Effective mass along ∇z from the ground state's density, in a base-centred orthorhombic lattice with space group Cmmm

In the infinite continuum, H = −∇² + (∇²√ρ)/√ρ has ground state √ρ, where

ρ = 1 − 0.15 C₁ + 0.6 C₂
C₁ = cos x cos y
C₂ = cos x cos y cos z

The coordinates are the phases of the reciprocal basis vectors, in which ∇² = ∂x² + 1.5∂y² + 2∂z². For small k along ∇z the lowest band is φ|k|². Bound φ = m/m*, which is also a mean-field condensate's superfluid fraction at this density.

Bounds are rounded outwards (lower ones down, upper ones up). Percentages come from the printed numbers.

For periodic u, the state √ρ exp(iκ(z + u)) has energy κ²J, where J = ⟨ρ|∇(z + u)|²⟩ is a mean over the cell. The best u is exact to order κ², so φ = min J/2. Term by term, 0.25 ≤ ρ ≤ 1.75, so φ ≥ 0.25. By Cauchy–Schwarz, any conserved current also gives a lower bound. A uniform one gives φ ≥ 1/⟨1/ρ⟩ ≥ 0.93, and straight streamlines (Leggett) the mean of each line's harmonic mean, φ ≥ 0.95. At fixed z, ρ averages to 1, so no u(z) improves on φ ≤ 1.

Any u has a residual r = ∇·ρ∇(z + u), and correcting it would lower J by exactly ⟨r (−∇·ρ∇)⁻¹ r⟩. Replacing ρ there by its extremes puts the minimum between J − R/0.25 and J − R/1.75, where R = ⟨r (−∇²)⁻¹ r⟩. These nine waves are needed, with −∇²f = tf:

wave | t | mean square
f₁ = cos x cos y sin z | 4.5 | 1/8
f₂ = sin z | 2 | 1/2
f₃ = cos 2x sin z | 6 | 1/4
f₄ = cos 2y sin z | 8 | 1/4
f₅ = sin 2z | 8 | 1/2
f₆ = cos 2x cos 2y sin z | 12 | 1/8
f₇ = cos 2x sin 2z | 12 | 1/4
f₈ = cos 2y sin 2z | 14 | 1/4
f₉ = cos 2x cos 2y sin 2z | 18 | 1/8

∇z·∇C₁ = 0 and ∇z·∇C₂ = −2 f₁. So u = 0 has r = −1.2 f₁ and R = 1.2²×(1/8)/4.5 ≈ 0.04000, giving 0.920 ≤ φ ≤ 0.989, which gains nothing from below. Next vary u in f₁.

−∇·(C₁∇f₁) = (1/2) f₂ + f₃ + (5/4) f₄ + (7/4) f₆
−∇·(C₂∇f₁) = (1/2) f₅ + (3/4) f₇ + (7/8) f₈ + (9/8) f₉

With coefficient c₁, J = 2 + 0.3 c₁ + 0.5625 c₁². Near its minimum, u = −0.27 f₁ has J ≈ 1.96001 and
r = 0.015 f₁ − 0.02025 f₂ − 0.0405 f₃ − 0.050625 f₄ + 0.081 f₅ − 0.070875 f₆ + 0.1215 f₇ + 0.14175 f₈ + 0.18225 f₉.
Then R ≈ 0.00162 (its largest parts being 25% from f₅, 22% from f₈ and 19% from f₇), so 0.9767 ≤ φ ≤ 0.9796. The best u has the symmetry of ∇z·∇ρ, and all such waves up to a cutoff give:

symmetrized waves in u | J/2 ≤ | φ ≥ | φ ≤ | width/(1 − φ) | time
2 with t ≤ 4.5 | 0.9800 | 0.9769 | 0.9796 | 13% | 1 ms
5 with t ≤ 8 | 0.9797 | 0.9777 | 0.9794 | 8.1% | 0.8 ms
11 with t ≤ 16.5 | 0.97928 | 0.97862 | 0.97919 | 2.7% | 1 ms
26 with t ≤ 28.5 | 0.979091 | 0.979041 | 0.979084 | 0.21% | 1 ms
59 with t ≤ 50 | 0.9790749 | 0.9790713 | 0.9790744 | 0.015% | 3 ms
131 with t ≤ 88 | 0.97907357 | 0.97907340 | 0.97907355 | 0.00072% | 3 ms

So 1.02137372 ≤ m*/m ≤ 1.02137389. Second order in ρ − 1 gives 1 − 0.04000/2, which is provably too high, by about 4.4% of 1 − φ. Along ∇x, φ lies in [0.9872, 0.9873], so that direction is lighter. Along ∇y, φ lies in [0.9807, 0.9808], so that direction is lighter.

Changing the modulation gives:

ρ | second order | certified φ
1 − 0.075 C₁ + 0.3 C₂ | 0.9950 | [0.9949, 0.9950]
1 + 0.6 C₂ | 0.9800 | [0.9792, 0.9793]
1 − 0.15 C₁ | 1 | 1